Ground-state phase diagram of the Ising model on the flattened diamond lattice

The infinite flattened diamond lattice has sites (0,0,0), (1,1,1), repeated with periods (0,0,4), (2,0,2) and (0,2,2), with metric R² = 7x² + 7y² + z². Each site has a spin σ = ±1, and H = Σ J σᵢσⱼ + Σ Y σᵢσⱼσₖσₗ, counting each pair once, with couplings labelled by symmetry class. Y acts on every image of the parallelogram (0,0,0), (1,1,1), (0,0,4), (1,1,5) (2 per site).

class | R² | example | pairs per site
1 | 15 | (0,0,0) to (1,1,1) | 2
2 | 16 | (0,0,0) to (0,0,4) | 1

Bound the ground-state energy per site, E₀, for all real J₁, J₂ and Y.

With spatial averages C = ⟨σᵢσⱼ⟩ and U = ⟨σᵢσⱼσₖσₗ⟩, the energy per site is E = 2J₁C₁ + J₂C₂ + 2YU. An inequality that holds in every state of a small cluster can be averaged over all the cluster's symmetry images. That makes it a linear constraint on these moments in any configuration, periodic or not. Below, a, b, c, … are the values on a cluster's sites, in order, and brackets give the classes of their pairs.

On the parallelogram a (0,0,0), b (1,1,1), c (0,0,4), d (1,1,5), add these lines, whose means follow the arrows:
  −(ab + cd) → −2C₁
  abcd → U
Over 2⁴ states the least sum is −1, so L₁ = 1 − 2C₁ + U ≥ 0.
On the sites of L₁, add:
  −(ac + bd) → −2C₂
  abcd → U
Over 2⁴ states the least sum is −1, so L₂ = 1 − 2C₂ + U ≥ 0.
On the sites of L₁, add:
  ac + bd → 2C₂
  abcd → U
Over 2⁴ states the least sum is −1, so L₃ = 1 + 2C₂ + U ≥ 0.
On the sites of L₁, add:
  ab + cd → 2C₁
  abcd → U
Over 2⁴ states the least sum is −1, so L₄ = 1 + 2C₁ + U ≥ 0.
On the 5-site cluster a (0,0,4), b (1,−1,3), c (2,0,2), d (1,1,1), e (0,0,0) [ab, bc, cd, de in class 1; ea in 2], one of a = b, b = c, c = d, d = e, e ≠ a must fail. Their failure rates obey 4(1 − C₁)/2 + (1 + C₂)/2 ≥ 1, or L₅ = 3 − 4C₁ + C₂ ≥ 0.
On a (1,−1,3), b (0,0,4), c (0,0,0), d (1,1,1), e (2,0,2) [ab, cd, de, ea in 1; bc in 2], one of a ≠ b, b ≠ c, c ≠ d, d ≠ e, e ≠ a must fail. Their failure rates obey 4(1 + C₁)/2 + (1 + C₂)/2 ≥ 1, or L₆ = 3 + 4C₁ + C₂ ≥ 0.

These, with the obvious 1 − U ≥ 0, enclose a polytope with 7 vertices. As E is linear, its least value at a vertex bounds E₀ from below.

vertex | k with Lₖ = 0 | C₁ | C₂ | U | E
I | 1, 2, 5 | 1 | 1 | 1 | 2J₁ + J₂ + 2Y
II | 2, 4, 6 | −1 | 1 | 1 | J₂ + 2Y − 2J₁
III | 3, 5 | 1/2 | −1 | 1 | J₁ − J₂ + 2Y
IV | 1, 2, 3, 4 | 0 | 0 | −1 | −2Y
V | 3, 6 | −1/2 | −1 | 1 | 2Y − J₁ − J₂
VI | 1, 3, 5 | 3/5 | −3/5 | 1/5 | (6J₁ − 3J₂ + 2Y)/5
VII | 3, 4, 6 | −3/5 | −3/5 | 1/5 | (2Y − 6J₁ − 3J₂)/5

Periodic structures realize these:
I: σ = +1 everywhere.
II: σ = −1 only where x ≡ 0 mod 2 (2-site cell).
III: σ = −1 only where x + y − z ≡ 0, 1 mod 8 (4-site cell).
IV: σ = +1 only where x + y − z ≡ 1 mod 8 (4-site cell).
V: σ = −1 only where x + y − z ≡ 0, 5 mod 8 (4-site cell).
VI: σ = −1 only where z ≡ 0, 1, 2, 3, 9 mod 10 (10-site cell).
VII: σ = +1 only where z ≡ 0, 2 mod 5 (10-site cell).

As all 7 are realized, the bound is always exact. A realized vertex is a ground state wherever no adjacent vertex (in brackets) is lower:
I: J₁ ≤ 0 (II), J₁ + 2J₂ ≤ 0 (III), 2J₁ + J₂ + 4Y ≤ 0 (IV), J₁ + 2J₂ + 2Y ≤ 0 (VI).
II: J₁ ≥ 0 (I), 2J₁ ≥ J₂ + 4Y (IV), J₁ ≥ 2J₂ (V), J₁ ≥ 2J₂ + 2Y (VII).
III: J₁ + 2J₂ ≥ 0 (I), J₁ ≤ 0 (V), J₁ + 2J₂ ≥ 8Y (VI).
IV: 2J₁ + J₂ + 4Y ≥ 0 (I), J₂ + 4Y ≥ 2J₁ (II), 2J₁ + 4Y ≥ J₂ (VI), 4Y ≥ 2J₁ + J₂ (VII).
V: 2J₂ ≥ J₁ (II), J₁ ≥ 0 (III), 2J₂ ≥ J₁ + 8Y (VII).
VI: J₁ + 2J₂ + 2Y ≥ 0 (I), 8Y ≥ J₁ + 2J₂ (III), J₂ ≥ 2J₁ + 4Y (IV).
VII: 2J₂ + 2Y ≥ J₁ (II), 2J₁ + J₂ ≥ 4Y (IV), J₁ + 8Y ≥ 2J₂ (V).

The last table starts from the box in which each moment has its own range, and admits the Lₖ by cluster size. It counts the region's vertices and those that a structure realizes. The searches whose results were kept took 0.7 s.

inequalities | vertices | realized | relative volume
none | 8 | 2 | 3.33
up to 4 sites | 5 | 3 | 1.11
up to 5 sites | 7 | 7 | 1.00